Densest packings on the spinel cation lattice that avoid given separations

The infinite spinel cation lattice has sites (1,1,−3), (3,−1,−1) of type A and (0,0,0), (2,2,0), (2,0,2), (0,2,2) of type B, repeated with periods (4,4,0), (4,0,4) and (0,4,4), with metric R² = x² + y² + z². Each site has an occupation n = 0 or 1. Pairs fall into symmetry classes, and no two particles may form a pair of an excluded class.

class | R² | example | pairs per site
1 | 8 | (0,0,0) to (2,2,0), B–B | 2
5 | 27 | (5,1,1) to (0,0,0), A–B | 4
5′ | 27 | (3,3,3) to (0,0,0), A–B, Δz = ±3 | 4/3
6 | 32 | (1,−3,1) to (−3,1,1), A–A | 2

Bound the greatest density θ of this hard-core gas, over all configurations, when the excluded classes are {1, 5}, {1, 5, 5′} or {1, 5, 5′, 6}.

An inequality that holds in every state of a small cluster can be averaged over all the cluster's symmetry images. That makes it a linear constraint on θ = ⟨n⟩ and on each class's P = ⟨nᵢnⱼ⟩ in any configuration, periodic or not. Below, a, b, c, … are the values on a cluster's sites, in order, and brackets give the classes of their pairs. In terms of the densities on each type of site, θ = (θ_A + 2θ_B)/3.

Excluding {1, 5}.
On the pair a (0,0,0), b (5,1,1) [types BA; excluded], ⟨(1−a)(1−b)⟩ = 1 − θ_A − θ_B ≥ 0. Hence θ ≤ 2/3.
On (0,0,0), (2,2,0) [types BB; excluded], ⟨(1−a)(1−b)⟩ = 1 − 2θ_B ≥ 0. With the constraints so far, θ ≤ 1/2.
On the triangle a (0,0,0), b (5,1,1), c (0,2,2) [types BAB; all pairs excluded], only one particle fits, so 1 − θ_A − 2θ_B ≥ 0. With the constraints so far, θ ≤ 1/3.
With particles on type A and vacancies on type B, θ = 1/3 is attained.

Excluding {1, 5, 5′}. The bound θ ≤ 1/3 still holds.
With the same packing, θ = 1/3 is attained.

Excluding {1, 5, 5′, 6}.
On a (1,1,−3), b (0,0,0), c (2,2,0), d (1,−3,1), e (−3,1,1), f (2,0,2), g (0,2,2) [types ABBAABB], add these lines, whose means follow the arrows:
  −(a + d + e) → −3θ_A
  b − (c + f + g) → −2θ_B
  ac + df + eg − (ab + bd + be) → 0, in a further class 2, with R² = 11
Over 14 allowed states the least sum is −1, so 1 − 3θ_A − 2θ_B ≥ 0. That gains nothing yet.
On the tetrahedron a (3,−1,−1), b (0,0,0), c (2,2,0), d (2,0,2) [types ABBB; bc, bd, cd excluded; ab, ac, ad in class 2], the integer N = b+c+d−a has ⟨N⟩ = −θ_A + 3θ_B and ⟨N²⟩ = θ_A + 3θ_B − 6P₂, so N(N−1) ≥ 0 gives θ_A − 3P₂ ≥ 0. On a (1,1,−3), b (0,0,0), c (2,2,0), d (1,−3,1), e (5,1,1), f (2,0,2), g (0,2,2) [types ABBAABB; ad, ae, af, ag, bc, be, bf, bg, cd, cf, cg, de, dg, eg, fg excluded; ab, ac, bd, ce, df, ef in 2], N = a+b+c+d+e+f+g has ⟨N⟩ = 3θ_A + 4θ_B and ⟨N²⟩ = 3θ_A + 4θ_B + 12P₂, so (N−1)(N−2) ≥ 0 gives 1 − 3θ_A − 4θ_B + 6P₂ ≥ 0. Adding these two with weights 2 and 1 cancels P₂ and leaves 1 − θ_A − 4θ_B ≥ 0. With the constraints so far, θ ≤ 1/5.
With particles only where 2x + z ≡ 0 mod 5 (30-site cell, space group I4₁/a), θ = 1/5 is attained.

excluded classes | sites in the largest cluster that the bound uses | upper bound | packing's density | gap relative to that density
{1, 5} | 3 | 1/3 | 1/3 | 0
{1, 5, 5′} | 3 | 1/3 | 1/3 | 0
{1, 5, 5′, 6} | 7 | 1/5 | 1/5 | 0